Ising model on the pyrochlore lattice, with J₁, J₂, J₃, J₃′ and J₅

The infinite pyrochlore lattice has sites (0,0,0), (1,1,0), (1,0,1), (0,1,1), repeated with periods (2,2,0), (2,0,2) and (0,2,2), with metric R² = x² + y² + z². Each site has a spin σ = ±1, and H = Σ J σᵢσⱼ, counting each pair once, with couplings labelled by symmetry class.

class | R² | example | pairs per site
1 | 2 | (0,0,0) to (1,1,0) | 3
2 | 6 | (0,0,0) to (2,−1,1) | 6
3 | 8 | (0,0,0) to (−2,2,0), no site at its midpoint | 3
3′ | 8 | (0,0,0) to (2,2,0), a site at its midpoint | 3
5 | 14 | (0,0,0) to (3,2,1) | 12

Bound the ground-state energy per site, E₀, for (J₁, J₂, J₃, J₃′, J₅) = (−8, 5, 3, 4, −1), (−6, 2, −1, −1, 3), (20, −4, 3, 2, 1) and (4, −1, −2, 1, 1).

With spatial averages C = ⟨σᵢσⱼ⟩, the energy per site is E = 3J₁C₁ + 6J₂C₂ + 3J₃C₃ + 3J₃′C₃′ + 12J₅C₅. An inequality that holds in every state of a small cluster can be averaged over all the cluster's symmetry images. That makes it a linear constraint on these moments in any configuration, periodic or not. Below, a, b, c, … are the values on a cluster's sites, in order, and brackets give the classes of their pairs. Each step adds a constraint that the last optimum violates, and minimizes E again. The steps were picked from a wider search, with the final certificate known.

For (−8, 5, 3, 4, −1), E = −24C₁ + 30C₂ + 9C₃ + 12C₃′ − 12C₅. Term by term, E ≥ −87 at the moments (C₁, C₂, C₃, C₃′, C₅) = (1, −1, −1, −1, 1).
On the triangle a (−1,−1,0), b (0,0,0), c (1,0,1) [ab, bc in class 1; ac in 2], ⟨(a−b+c)²⟩ = 3 − 4C₁ + 2C₂ ≥ 1, as the sum is odd, so L₁ = 1 − 2C₁ + C₂ ≥ 0. It was −2 at the last optimum; now linear programming gives E ≥ −63 at (0, −1, −1, −1, 1).
On the equilateral triangle a (2,2,0), b (1,0,1), c (3,1,2) [all pairs in class 2], (a+b+c)² ≥ 1 gives L₂ = 1 + 3C₂ ≥ 0. It was −2; now E ≥ −51 at (1/3, −1/3, −1, −1, 1).
On (0,0,0), (1,1,0), (2,2,0) [ab, bc in 1; ac in 3′], (a−b+c)² ≥ 1 gives L₃ = 1 − 2C₁ + C₃′ ≥ 0. It was −2/3; now E ≥ −43 at (1/3, −1/3, −1, −1/3, 1).
On (0,0,0), (2,3,1), (3,1,2) [bc in 2; ab, ac in 5], (b+c−a)² ≥ 1 gives L₄ = 1 + C₂ − 2C₅ ≥ 0. It was −4/3; now E ≥ −35 at (1/3, −1/3, −1, −1/3, 1/3).
On (0,0,0), (−2,2,0), (−2,0,2) [all pairs in class 3], (a+b+c)² ≥ 1 gives L₅ = 1 + 3C₃ ≥ 0. It was −2; now E ≥ −29 at (1/3, −1/3, −1/3, −1/3, 1/3).
On a (0,−1,−1), b (0,0,0), c (1,1,0), d (2,2,0), e (2,0,2) [ab, bc, cd in 1; ac, ce in 2; de in 3; bd, be in 3′; ad, ae in 5], ⟨(b+d+e−a−c)²⟩ = 5 − 6C₁ + 2C₃ + 4C₃′ − 4C₅ ≥ 1, so L₆ = 2 − 3C₁ + C₃ + 2C₃′ − 2C₅ ≥ 0. It was −2/3; now E ≥ −25 at (1/3, −1/3, −1/3, −1/3, 0).
The certificate is E + 25 = 3L₁ + 9L₂ + L₅ + 6L₆, in which no term is negative. From above, a search of periodic cells suggests σ = −1 only at (0,0,0), (0,1,1), (3,1,2), (0,2,2), (2,1,3), (1,2,3), (1,1,4), (1,0,5), with periods (4,0,0), (0,4,0), (2,2,4) (16-site cell). Per cell 16 of 48, 64 of 96, 32 of 48, 32 of 48 and 96 of 192 pairs are antiparallel, which matches the optimum, so E₀ = −25.
Relative to the ordering energy (a uniformly random configuration’s energy minus this one’s), 25, the gap went 248%, 152%, 104%, 72%, 40%, 16%, 0, and dropping one constraint reopens it to 16% (L₁), 72% (L₂), 8.0% (L₅) or 16% (L₆). The simpler choice of σ = −1 only where y ≡ 0, 1 mod 4 (8-site cell) has moments (1/3, −1/3, −1/3, −1/3, −1/3), so the certificate's nonzero term is L₆ = 2/3, and it lies 6·(2/3) = 4 above the lower bound.

For (−6, 2, −1, −1, 3), E = −18C₁ + 12C₂ − 3C₃ − 3C₃′ + 36C₅. With L₁ to L₆, E ≥ −52 at (1/3, −1/3, 1, 1, −1).
On (3,1,−2), (0,0,0), (2,3,1) [all pairs in class 5], (a+b+c)² ≥ 1 gives L₇ = 1 + 3C₅ ≥ 0. It was −2; now E ≥ −28 at (1/3, −1/3, 1, 1, −1/3).
On (0,0,0), (2,2,0), (1,0,1) [ac in 1; bc in 2; ab in 3′], (b+c−a)² ≥ 1 gives L₈ = 1 − C₁ + C₂ − C₃′ ≥ 0. It was −2/3; now E ≥ −26 at (1/3, −1/3, 1, 1/3, −1/3).
On (0,0,0), (−2,2,0), (1,0,1) [ac in 1; ab in 3; bc in 5], (b+c−a)² ≥ 1 gives L₉ = 1 − C₁ − C₃ + C₅ ≥ 0. It was −2/3; now E ≥ −24 at (1/3, −1/3, 1/3, 1/3, −1/3).
On a (−1,0,−1), b (0,0,0), c (1,1,0), d (−2,−1,1), e (0,2,2) [ab, bc in 1; ac, ad, bd, ce in 2; be in 3′; ae, cd, de in 5], ⟨(a−b+c+d+e)²⟩ = 5 − 4C₁ + 4C₂ − 2C₃′ + 6C₅ ≥ 1, so L₁₀ = 2 − 2C₁ + 2C₂ − C₃′ + 3C₅ ≥ 0. It was −2/3; now E ≥ −22 at (1/3, −1/3, 1/3, −1/3, −1/3).
On a (1,1,0), b (2,2,0), c (1,0,1), d (3,2,1), e (2,0,2) [ab, ac, bd, ce in 1; ad, ae, bc, de in 2; be, cd in 3], ⟨(a−b−c+d+e)²⟩ = 5 − 8C₁ + 8C₂ − 4C₃ ≥ 1, so L₁₁ = 1 − 2C₁ + 2C₂ − C₃ ≥ 0. It was −2/3; now E ≥ −64/3 at (5/9, 1/9, 1/9, 1/9, −1/3).
The certificate is E + 64/3 = 4L₁ + (25/3)L₇ + 2L₉ + 3L₁₀ + L₁₁. Take σ = −1 only where z ≡ 0, 1, 2 mod 6 (12-site cell). Per cell 8 of 36, 32 of 72, 16 of 36, 16 of 36 and 96 of 144 pairs are antiparallel, which matches the optimum, so E₀ = −64/3.
Relative to the ordering energy, 64/3, the gap went 144%, 31%, 22%, 13%, 3.1%, 0, and dropping one constraint reopens it to 55% (L₇), 13% (L₉), 6.3% (L₁₀) or 3.1% (L₁₁). Dropping just L₁ costs nothing. For general couplings the multipliers are 2J₃ + 2J₃′ − 2J₁ − 2J₂ on L₁, (J₁ + 4J₂ + 2J₃ + 11J₃′ + 12J₅)/3 on L₇, −J₁ − 4J₂ − 2J₃ − 2J₃′ on L₉, −3J₃′ on L₁₀ and J₁ + 4J₂ − J₃ + 2J₃′ on L₁₁. Varying J₂ alone, the proof holds for 7/4 ≤ J₂ ≤ 5/2. Above 5/2 the structure is beaten by σ = −1 only where y ≡ 0, 1 mod 4 (8-site cell), with moments (1/3, −1/3, −1/3, −1/3, −1/3).

For (20, −4, 3, 2, 1), E = 60C₁ − 24C₂ + 9C₃ + 6C₃′ + 12C₅. With L₁ to L₁₁, E ≥ −97 at (−1, 1, −1/3, −1, −1/3).
On (0,0,0), (1,1,0), (1,0,1) [all pairs in class 1], (a+b+c)² ≥ 1 gives L₁₂ = 1 + 3C₁ ≥ 0. It was −2; now E ≥ −57 at (−1/3, 1, −1/3, −1, −1/3).
On (−1,0,−1), (2,2,0), (0,1,1) [ac, bc in 2; ab in 5], (a+b−c)² ≥ 1 gives L₁₃ = 1 − 2C₂ + C₅ ≥ 0. It was −4/3; now E ≥ −41 at (−1/3, 2/3, −1/3, −1, 1/3).
On (0,0,0), (2,2,0), (2,0,2) [bc in 3; ab, ac in 3′], (a+b+c)² ≥ 1 gives L₁₄ = 1 + C₃ + 2C₃′ ≥ 0. It was −4/3; now E ≥ −37 at (−1/3, 1, −1/3, −1/3, 1).
On (0,0,0), (1,1,0), (2,−1,1) [ab in 1; ac, bc in 2], (a+b−c)² ≥ 1 gives L₁₅ = 1 + C₁ − 2C₂ ≥ 0. It was −4/3, but (−1/3, 1/3, −1/3, −1/3, −1/3) still reaches −37.
On a (1,2,−1), b (0,0,0), c (1,1,0), d (2,2,0), e (3,3,0), f (1,0,1), g (0,1,1), k (3,2,1), l (2,3,1), m (2,0,2), o (3,1,2), add these lines, whose means follow the arrows:
  bc + bf + bg + cf + cg + de + dk + dl + ek + el + fg + kl + mo → 13C₁
  fo + km − (ag + al + gm + lo) → −2C₂
  co + dm + gl → 3C₃
  am + ao + bo + em → 4C₅
Over 2¹¹ states the least sum is −6, so L₁₆ = 6 + 13C₁ − 2C₂ + 3C₃ + 4C₅ ≥ 0. It was −4/3; now E ≥ −103/3 at (−1/3, 1/3, 1/9, −5/9, −1/3).
On the sites of L₃, (a+b+c)² ≥ 1 gives L₁₇ = 1 + 2C₁ + C₃′ ≥ 0. It was −2/9; now E ≥ −33 at (−1/3, 1/3, −1/3, −1/3, 0).
The certificate is E + 33 = 9L₁₅ + 3L₁₆ + 6L₁₇. Take σ = −1 only at (0,0,0), (0,1,1), (2,0,2), (1,3,2), (3,0,3), (0,3,3), (1,1,4), (1,0,5), with periods (4,0,0), (0,4,0), (2,2,4) (16-site cell). Per cell 32 of 48, 32 of 96, 32 of 48, 32 of 48 and 96 of 192 pairs are antiparallel, which matches the optimum, so E₀ = −33.
Relative to the ordering energy, 33, the gap went 194%, 73%, 24%, 12%, 12%, 4.0%, 0, and dropping one constraint reopens it to 12% (L₁₅), 12% (L₁₆) or 4.0% (L₁₇). For general couplings the multipliers are J₁ + J₂ + 4J₃ − 2J₃′ − 24J₅ on L₁₂, 3J₃ − 9J₅ on L₁₄, −3J₂ − 3J₅ on L₁₅, 3J₅ on L₁₆ and 3J₃′ + 18J₅ − 6J₃ on L₁₇. Varying J₅ alone, the proof holds for 2/3 ≤ J₅ ≤ 1.

For (4, −1, −2, 1, 1), E = 12C₁ − 6C₂ − 6C₃ + 3C₃′ + 12C₅. With L₁ to L₁₇, E ≥ −17 at (−1/3, 1/3, 1, −1/3, −1/3).
On (2,−2,0), (0,0,0), (1,0,1) [bc in 1; ac in 2; ab in 3], (b+c−a)² ≥ 1 gives L₁₈ = 1 + C₁ − C₂ − C₃ ≥ 0. It was −2/3; now E ≥ −13 at (−1/3, 1/3, 1/3, −1/3, −1/3).
On a (0,0,0), b (1,1,0), c (2,2,0), d (3,3,0), e (1,0,1), f (0,1,1), g (3,2,1), k (2,3,1), l (2,0,2), m (3,1,2), o (0,2,2), p (1,3,2), r (3,0,3), s (2,1,3), t (1,2,3), add:
  3(be + bf + cg + ck + ef + gk + lm + ls + ms + op + ot + pt) + 2(fo + kp + st) − 2(ab + ae + af + cd + dg + dk + lr + mr + rs) → 24C₁
  −2(bg + bk + bl + ce + cf + cm + em + es + fl + fp + ft + gl + gs + km + ko + kt + os + ps) → −36C₂
  −2(bm + bp + cl + co + eg + et + fk + fs + gt + ks + lo + mp) → −24C₃
  ac + al + bd + dm + er + gr → 6C₃′
  2(ap + at + do + dt + or + pr) + ag + ak + am + as + br + cr + de + df + dl + ds + fr + kr → 24C₅
Over 2¹⁵ states the least sum is −30, so L₁₉ = 5 + 4C₁ − 6C₂ − 4C₃ + C₃′ + 4C₅ ≥ 0. It was −4/3, but (−1/3, −1/3, 1, −1/3, −1/3) still reaches −13.
On a (0,−1,−1), b (−1,0,−1), c (2,1,−1), d (1,2,−1), e (−1,−1,0), f (0,0,0), g (1,1,0), k (2,2,0), l (2,−1,1), m (1,0,1), o (1,−1,2), p (2,0,2), add:
  6(af + cg + lm) + 4(ab + ae + bf + cd + ck + dg + ef + gk + lo + lp + mo + mp) + 2(fg + fm + gm) → 72C₁
  2(bg + df + em + fo + gp + km) → 12C₂
  −2(ac + al + bd + cl + eo + kp) → −12C₃
  3(bm + dm + eg + fk + fp + go) → 18C₃′
  7(bk + bo + de + dp + ep + ko) + 3(ak + ap + bl + ce + co + dl) → 60C₅
Over 2¹² states the least sum is −42, so L₂₀ = 7 + 12C₁ + 2C₂ − 2C₃ + 3C₃′ + 10C₅ ≥ 0. It was −4; now E ≥ −53/5 at (−1/3, 19/60, 1/10, −1/30, −1/3).
The certificate is E + 53/5 = (2/5)L₇ + (6/5)L₁₉ + (3/5)L₂₀. Take σ = −1 only at (1,−1,−2), (−1,1,−2), (0,−1,−1), (−1,0,−1), (3,0,−1), (2,1,−1), (1,2,−1), (0,3,−1), (2,−2,0), (0,0,0), (5,1,0), (−2,2,0), (3,3,0), (1,5,0), (−1,−2,1), (−2,−1,1), (2,−1,1), (1,0,1), (0,1,1), (4,1,1), (−1,2,1), (3,2,1), (2,3,1), (1,4,1), (0,−2,2), (−2,0,2), (0,−1,3), (−1,0,3), (2,1,3), (1,2,3), (1,0,5), (0,1,5), with periods (4,4,4), (4,−4,4), (−4,4,4) (64-site cell). Per cell 120 of 192, 160 of 384, 64 of 192, 104 of 192 and 480 of 768 pairs are antiparallel, and the moments are (−1/4, 1/6, 1/3, −1/12, −1/4), so −53/5 ≤ E₀ ≤ −37/4. The gap, (2/5)·(1/4) + (6/5)·(7/12) + (3/5)·(11/12) = 27/20, comes from L₇ = 1/4, L₁₉ = 7/12 and L₂₀ = 11/12. The search did not close it.
Relative to the ordering energy, 37/4, the gap went 84%, 41%, 41%, 15%, and dropping one constraint widens it to 19% (L₇), 38% (L₁₉) or 41% (L₂₀). The simpler choice of σ = −1 only where x ≡ 0 mod 2 (4-site cell) has moments (−1/3, −1/3, 1, 1, −1/3), so the certificate's nonzero term is L₁₉ = 4/3, and it lies (6/5)·(4/3) = 8/5 above the lower bound.

The searches whose results were kept took 1 s.